Barta bounds for the even (2,0) level of charges 3 and 2 in a plane at R = 1

An electron in ℝ² has H = −½Δ − 3/r_A − 2/r_B in atomic units, with A and B fixed 1 apart. With ξ = r_A+r_B and η = r_B−r_A, the even (2,0) state is f(ξ)g(η), where f has 2 nodes and g has no node. We enclose its energy E without any integral.

Bounds are rounded outwards (lower ones down, upper ones up). Gaps come from the printed bounds.

For E = −2p², 2r_Ar_B(H−E) acts on fg as the sum of
X = −(ξ²−1)∂² − ξ∂ + p²(ξ²−1) − 5ξ and Y = −(1−η²)∂² + η∂ + p²(1−η²) − η.
X's third eigenvalue α and Y's lowest β grow with p and cancel at this level, so α + β ≥ 0 at some p proves E ≥ −2p². Barta's inequality, applied between the nodes, keeps them within the ranges of Xf/f and Yg/g for trial functions with the right numbers of nodes. These ratios have poles unless Xf and Yg vanish at the nodes.

From below, take p = 0.831, t = (ξ−1)/(ξ+1) in [0,1), and f = (ξ+1)^(2.509) e^(−0.831ξ)h(t). Then Xf/f has the term (1.662×3.009 − 5)ξ ≥ 0.000958, and the rest is −5.4245 − 5.0406t − [t(1−t)²h″ + (0.5 − 0.306t − 3.518t²)h′]/h. Put h = (t−0.1089)(t−0.5159)exp(∫v dt) with v ≈ −0.0003 + 0.0011t, which makes Xf vanish at 0.1089 and 0.5159. That makes the rest
0.1362 − 0.0106t + 0.0105t² − 0.0017t³ + (3×10⁻⁶)t⁴ − (1×10⁻⁶)t⁵,
whose turning and end values are 0.1362 at t = 0, 0.1333 at 0.59 and 0.1344 at 1. Adding the ξ term's 0.000958, α ≥ 0.134.
Put g = exp(∫v dη) with v = 0.878. Then Yg/g = 0.6906 − η − 0.6906η² − (1−η²)(0.7709) + η(0.878)
= −0.0803 − 0.122η + 0.0803η²,
whose turning and end values are 0.1220 at η = −1, −0.1266 at 0.76 and −0.1220 at 1. So β ≥ −0.127, α + β ≥ 0.007, and E ≥ −2(0.831)² ≥ −1.3812. Here and below, coefficients are shown rounded, but each step and value uses the exact ones.

From above, take p = 0.823, and f = (ξ+1)^(2.537) e^(−0.823ξ)h(t). Then Xf/f has the term (1.646×3.037 − 5)ξ ≤ −0.001098, and the rest is −5.4444 − 5.1679t − [t(1−t)²h″ + (0.5 − 0.218t − 3.574t²)h′]/h. Put h = (t−0.112)(t−0.5213)exp(∫v dt) with v ≈ 0.0044 + 0.0009t, which makes Xf vanish at 0.112 and 0.5213. That makes the rest
−0.0232 + 0.0075t + 0.0066t² − 0.0013t³ − (7×10⁻⁶)t⁴ − (9×10⁻⁷)t⁵,
which runs from −0.0232 at t = 0 to −0.0105 at 1. Adding the ξ term's −0.001098, α ≤ −0.011.
Put g = exp(∫v dη) with v = 1. Then Yg/g = 0.6773 − η − 0.6773η² − (1−η²)(1) + η(1)
= −0.3227 + 0.3227η²,
whose turning and end values are 0.0000 at η = −1, −0.3227 at 0 and 0.0000 at 1. So β ≤ 0.000, α + β ≤ −0.011, and E ≤ −2(0.823)² ≤ −1.354.

At p = 0.831, α's floor 0.134 becomes −0.38 with the node 0.1089 at 0.0989, −1.41 with the node 0.1089 at 0.1189, −2.29 with the node 0.5159 at 0.5059 and −0.36 with the node 0.5159 at 0.5259. At p = 0.831, β's floor −0.127 becomes −1.00 without the coefficient 0.878. Without (ξ+1)^(2.509), Xf/f would fall like −4.169ξ and give no bound.

Tuning p, the nodes and the polynomials in the two exponents, of the listed degrees in t and η, gives these bounds on E. It starts from a fit to the finite-difference results below. The slack is how far the floors lie under α and β at the true p.
degrees | lower | upper | gap/(−E) | slack under α, β | time
2, 0 | −1.54 | −1.19 | 25% | 4×10⁻⁶, 0.9 | 80 ms
2, 1 | −1.380 | −1.358 | 1.6% | 4×10⁻⁶, 0.02 | 80 ms
3, 2 | −1.3779 | −1.3729 | 0.36% | <10⁻⁶, 0.006 | 0.1 s
3, 3 | −1.3773 | −1.3759 | 0.10% | <10⁻⁶, 0.003 | 90 ms
4, 4 | −1.37698 | −1.37663 | 0.025% | <10⁻⁶, 0.0009 | 0.1 s
5, 6 | −1.376843 | −1.376820 | 0.0017% | <10⁻⁶, 7×10⁻⁵ | 0.1 s
6, 8 | −1.3768324 | −1.3768310 | 0.00010% | <10⁻⁶, 4×10⁻⁶ | 0.2 s

Finite differences, uncertified, give E ≈ −1.37683 and α = −β ≈ 0.1114, with f vanishing at t ≈ 0.109 and 0.517. At degree 1, the best Yg/g touches its floor at 0.75 (weight 1.00), the weights being the Lagrange multipliers of the search for the highest floor. As a distribution these have ⟨η⟩ = 0.75 and ⟨η²⟩ = 0.56, against the true 0.67 and 0.63.